Can H₆⁵⁺ as a hexagon hold together at any size?

Nuclei 1–6, each of charge 1, are fixed in order around a regular hexagon of side a about the origin of the xy plane, with 1 on the x axis. An electron in ℝ³, at distances r₁, …, r₆ from them, has H = −½Δ − 1/r₁ − … − 1/r₆ in atomic units. Does its ground energy E(a), plus the nuclear repulsion, ever fall below hydrogen's −0.5? If the charges are multiplied by t, below which t* does some size fall under the scaled atom's −0.5t²?

Bounds are rounded outwards (lower ones down, upper ones up), with coefficients of −1/a² rounded up and sizes after "up to" rounded down. The gap comes from the printed bounds.

The point group D₆h makes all 6 sites equivalent. The repulsion is u/a with u = 6/1 + 6/1.73 + 3/2, which with exact distances is between 10.9 and 11.0. So H₆⁵⁺ can be bound only where B = a(−0.5 − E) exceeds u.

Large a. For any vector field F, ‖∇ψ + Fψ‖² ≥ 0 shows that E is above the least value of W = potential + ½div F − ½F². Take F radial, of size Z(1 − r²/(0.5a)²), within 0.5a of each nucleus Z, and zero elsewhere. There the other charges Z′, at distances xa, attract by at most Φ/a + Gr/a², with Φ = Σ Z′/x and G = Σ Z′/(x(x − 0.5)). So W ≥ −Z²/2 − Φ/a − Gr/a² + (Z²r²/2 − 2Zr)/(0.5a)². Minimizing over r leaves −Z²/2 − Φ/a − (2 + 0.25G/Z)²/(0.5a²). Outside, W is harmonic, and it jumps up on leaving a sphere, so it is no lower. With exact distances and Φ and G rounded up, E is above this:
site 1: Φ = 2/1 + 2/1.73 + 1/2 ≈ 3.66 and G = 2/(1×0.5) + 2/(1.73×1.23) + 1/(2×1.5) ≈ 5.28, giving −0.5 − 3.66/a − 22.1/a².

Small a. E rises with a (Lieb–Simon) from the united atom's −18, so B ≤ u up to a = 10.9/17.5 ≥ 0.62. Birman–Schwinger floors carry that on. They keep 2 shells of Sturmians a site, and overstate the attraction by giving all later shells the next one's strength, 1/3:
E(0.62) ≥ −6.55 covers a ≤ 10.9/6.05, so up to 1.8.
E(1.8) ≥ −3.78 covers a ≤ 10.9/3.28, so up to 3.3.
From 3.3 on, the large-a formula gives B ≤ 10.4 ≤ 10.9. So no size of this H₆⁵⁺ is bound. With 1 shell the steps only get to 1.9. It takes 2 steps with 2 shells (20 ms) and 2 steps with 3 shells (20 ms).

Charges times t, at size a/t, have t² times the energy and t³ times the repulsion, so t* = sup B/u. (Below it the cluster beats one atom and bare nuclei, though it may still break up in other ways.) The floors below use 20 shells, or where starred Neumann bracketing with a sphere around each nucleus. Between rows E rises, and a²E lies above its chord, being a minimum of functions linear in a. That gives a ceiling on B throughout the stretch from the row before. The last column, from Gaussians, is uncertified.
a | E ≥ | B ≤ | B ≤, throughout | B ≈
0.5 | −7.345 | 3.43 | 3.68 | 3.42
1 | −4.558 | 4.06 | 4.06 | 4.06
1.5 | −3.340 | 4.26 | 4.26 | 4.26
2 | −2.654 | 4.31 | 4.32 | 4.31
2.5 | −2.215 | 4.29 | 4.32 | 4.28
3 | −1.910 | 4.23 | 4.29 | 4.23
4 | −1.521 | 4.09 | 4.23 | 4.07
5 | −1.290 | 3.95 | 4.09 | 3.92
6 | −1.144 | 3.87 | 3.95 | 3.81
8 | −0.9798 | 3.84 | 3.93 | 3.70
10 | −0.8956 | 3.96 | 3.98 | 3.67
12 | −0.8467 | 4.17 | 4.17 | 3.66
15 | −0.8067 | 4.61 | 4.61 | 3.66
20 | −0.7364* | 4.73 | 4.86 | 3.66
Beyond 20, the large-a formula gives B ≤ 4.77. At a = 2 a Sturmian trial function has E ≤ −2.652, so B reaches 4.3. The ceiling 4.86 comes from 15 ≤ a ≤ 20, where B is really about 3.66, so most of the slack there is in the floors. So 4.3/11 ≤ t* ≤ 4.86/10.9, or t* is in [0.390, 0.446], a gap of 14% of the lower end.